Moments of a positive wave function for a hindered plane rotor

(a) A plane rotor has H = −d²/dθ² + V with V = −4 cos θ − (1/2) cos 2θ, on 2π-periodic functions and in units of its rotational constant. E₀ is its lowest energy. Enclose E₀ by the method of Handy and Bessis, with no trial state.
(b) As in (a), with V = −6 cos θ − (1/2) cos 2θ.

Bounds are rounded outwards (lower ones down, upper ones up). Gaps and percentages come from the rounded numbers as printed.

(a) The ground state has no node, so work among states even in θ. With c = cos θ ∈ [−1, 1], V = −c² − 4c + 1/2.

The lowest eigenfunction ψ is positive, so μₙ = (cⁿ e^c, ψ) are moments of a positive measure; set μ₀ = 1. Moving H onto the test function gives Eμₙ = (H(cⁿ e^c), ψ), which fixes each next moment.

Eμ₀ = −μ₀/2 − 3μ₁ gives μ₁ = (−2E − 1)/6. As 1 − c ≥ 0, μ₀ − μ₁ ≥ 0, that is E ≥ −3.5. As c + 1 ≥ 0, μ₀ + μ₁ ≥ 0, that is E ≤ 2.5.

Eμ₁ = −2μ₀ + μ₁/2 − μ₂ gives μ₂ = (4E² − 25)/12. As (c + 1)(1 − c) ≥ 0, μ₀ − μ₂ ≥ 0, that is 37 − 4E² ≥ 0. Its real zeros are near −3.0414 and 3.04. It is negative on [−3.5, −3.05], so E₀ > −3.05. By Cauchy–Schwarz, μ₀μ₂ − μ₁² ≥ 0, that is 2E² − E − 19 ≥ 0. Its real zeros are near −2.84233 and 3.34. It is negative on [−2.842, 2.5], so E₀ < −2.842.

Eμ₂ = −2μ₀ − 4μ₁ + 7μ₂/2 + μ₃ gives μ₃ = (8E³ − 28E² − 82E + 207)/24. By Cauchy–Schwarz with weight 1 + c, (μ₀ + μ₁)(μ₂ + μ₃) − (μ₁ + μ₂)² ≥ 0, that is −8E⁴ + 28E³ + 66E² − 235E + 14 ≥ 0. Its real zeros are near −2.902118, 0.0606, 2.84 and 3.50. It is negative on [−3.05, −2.9022], so E₀ > −2.9022. By Cauchy–Schwarz with weight 1 − c, (μ₀ − μ₁)(μ₂ − μ₃) − (μ₁ − μ₂)² ≥ 0, that is −8E⁴ − 4E³ + 146E² + 61E − 582 ≥ 0. Its real zeros are near −3.31, −2.893582, 2.11 and 3.60. It is negative on [−2.8935, −2.842], so E₀ < −2.8935.

Eμ₃ = −6μ₁ − 6μ₂ + 17μ₃/2 + 3μ₄ gives μ₄ = (16E⁴ − 192E³ + 408E² + 1712E − 4167)/144. By Cauchy–Schwarz with weight 1 − c², (μ₀ − μ₂)(μ₂ − μ₄) − (μ₁ − μ₃)² ≥ 0, that is −32E⁶ + 144E⁵ + 512E⁴ − 2152E³ − 2442E² + 7585E + 2379 ≥ 0. Its real zeros are near −2.896474, −2.52, −0.294, 2.22, 3.44 and 4.55. It is negative on [−2.9022, −2.8965], so E₀ > −2.8965. By Cauchy–Schwarz with weight c², μ₂μ₄ − μ₃² ≥ 0, that is −32E⁶ + 144E⁵ + 704E⁴ − 3016E³ − 3066E² + 14761E − 6093 ≥ 0. Its real zeros are near −3.70, −2.895701, 0.481, 2.15, 3.38 and 5.09. It is negative on [−2.8957, −2.8935], so E₀ < −2.8957.

So −2.89650 ≤ E₀ ≤ −2.89570, a gap of 0.050% of the zero-point energy (1.60). Numerically (uncertified) E₀ ≈ −2.895968. On the same scale the lower bounds −3.50000, −3.05000, −2.90220 and −2.89650 miss it by 38%, 9.6%, 0.39% and 0.033%, and the upper bounds 2.50000, −2.84200, −2.89350 and −2.89570 by 337%, 3.4%, 0.15% and 0.017%.

(b) With c = cos θ ∈ [−1, 1], V = −c² − 6c + 1/2.

Eμ₀ = −μ₀/2 − 5μ₁ gives μ₁ = (−2E − 1)/10. As 1 − c ≥ 0, μ₀ − μ₁ ≥ 0, that is E ≥ −5.5. As c + 1 ≥ 0, μ₀ + μ₁ ≥ 0, that is E ≤ 4.5.

Eμ₁ = −2μ₀ + μ₁/2 − 3μ₂ gives μ₂ = (4E² − 41)/60. As (c + 1)(1 − c) ≥ 0, μ₀ − μ₂ ≥ 0, that is 101 − 4E² ≥ 0. Its real zeros are near −5.0249 and 5.02. It is negative on [−5.5, −5.03], so E₀ > −5.03. By Cauchy–Schwarz, μ₀μ₂ − μ₁² ≥ 0, that is 2E² − 3E − 52 ≥ 0. Its real zeros are near −4.4039 and 5.90. It is negative on [−4.4, 4.5], so E₀ < −4.4.

Eμ₂ = −2μ₀ − 4μ₁ + 7μ₂/2 − μ₃ gives μ₃ = (−8E³ + 28E² + 178E − 479)/120. By Cauchy–Schwarz with weight 1 − c, (μ₀ − μ₁)(μ₂ − μ₃) − (μ₁ − μ₂)² ≥ 0, that is 8E⁴ + 12E³ − 398E² − 663E + 2969 ≥ 0. Its real zeros are near −5.65, −4.617331, 2.15 and 6.62. It is negative on [−5.03, −4.6174], so E₀ > −4.6174. By Cauchy–Schwarz with weight 1 + c, (μ₀ + μ₁)(μ₂ + μ₃) − (μ₁ + μ₂)² ≥ 0, that is 8E⁴ − 84E³ + 34E² + 1761E − 4339 ≥ 0. Its real zeros are near −4.59456 and 6.94. It is negative on [−4.594, −4.4], so E₀ < −4.594.

Eμ₃ = −6μ₁ − 6μ₂ + 17μ₃/2 + μ₄ gives μ₄ = (−16E⁴ + 192E³ − 24E² − 4272E + 7015)/240. By Cauchy–Schwarz with weight c², μ₂μ₄ − μ₃² ≥ 0, that is −32E⁶ + 304E⁵ + 656E⁴ − 10648E³ + 6046E² + 86419E − 129264 ≥ 0. Its real zeros are near −4.611156, −3.67, 1.97, 3.03, 5.46 and 7.32. It is negative on [−4.6174, −4.6112], so E₀ > −4.6112. By Cauchy–Schwarz with weight 1 − c², (μ₀ − μ₂)(μ₂ − μ₄) − (μ₁ − μ₃)² ≥ 0, that is −32E⁶ + 304E⁵ + 976E⁴ − 13816E³ + 4526E² + 155035E − 235792 ≥ 0. Its real zeros are near −4.90, −4.610581, 1.91, 4.09, 5.75 and 7.25. It is negative on [−4.6105, −4.594], so E₀ < −4.6105.

So −4.61120 ≤ E₀ ≤ −4.61050, a gap of 0.037% of the zero-point energy (1.89). Numerically (uncertified) E₀ ≈ −4.610951. On the same scale the lower bounds −5.50000, −5.03000, −4.61740 and −4.61120 miss it by 47%, 22%, 0.34% and 0.013%, and the upper bounds 4.50000, −4.40000, −4.59400 and −4.61050 by 482%, 11%, 0.90% and 0.024%.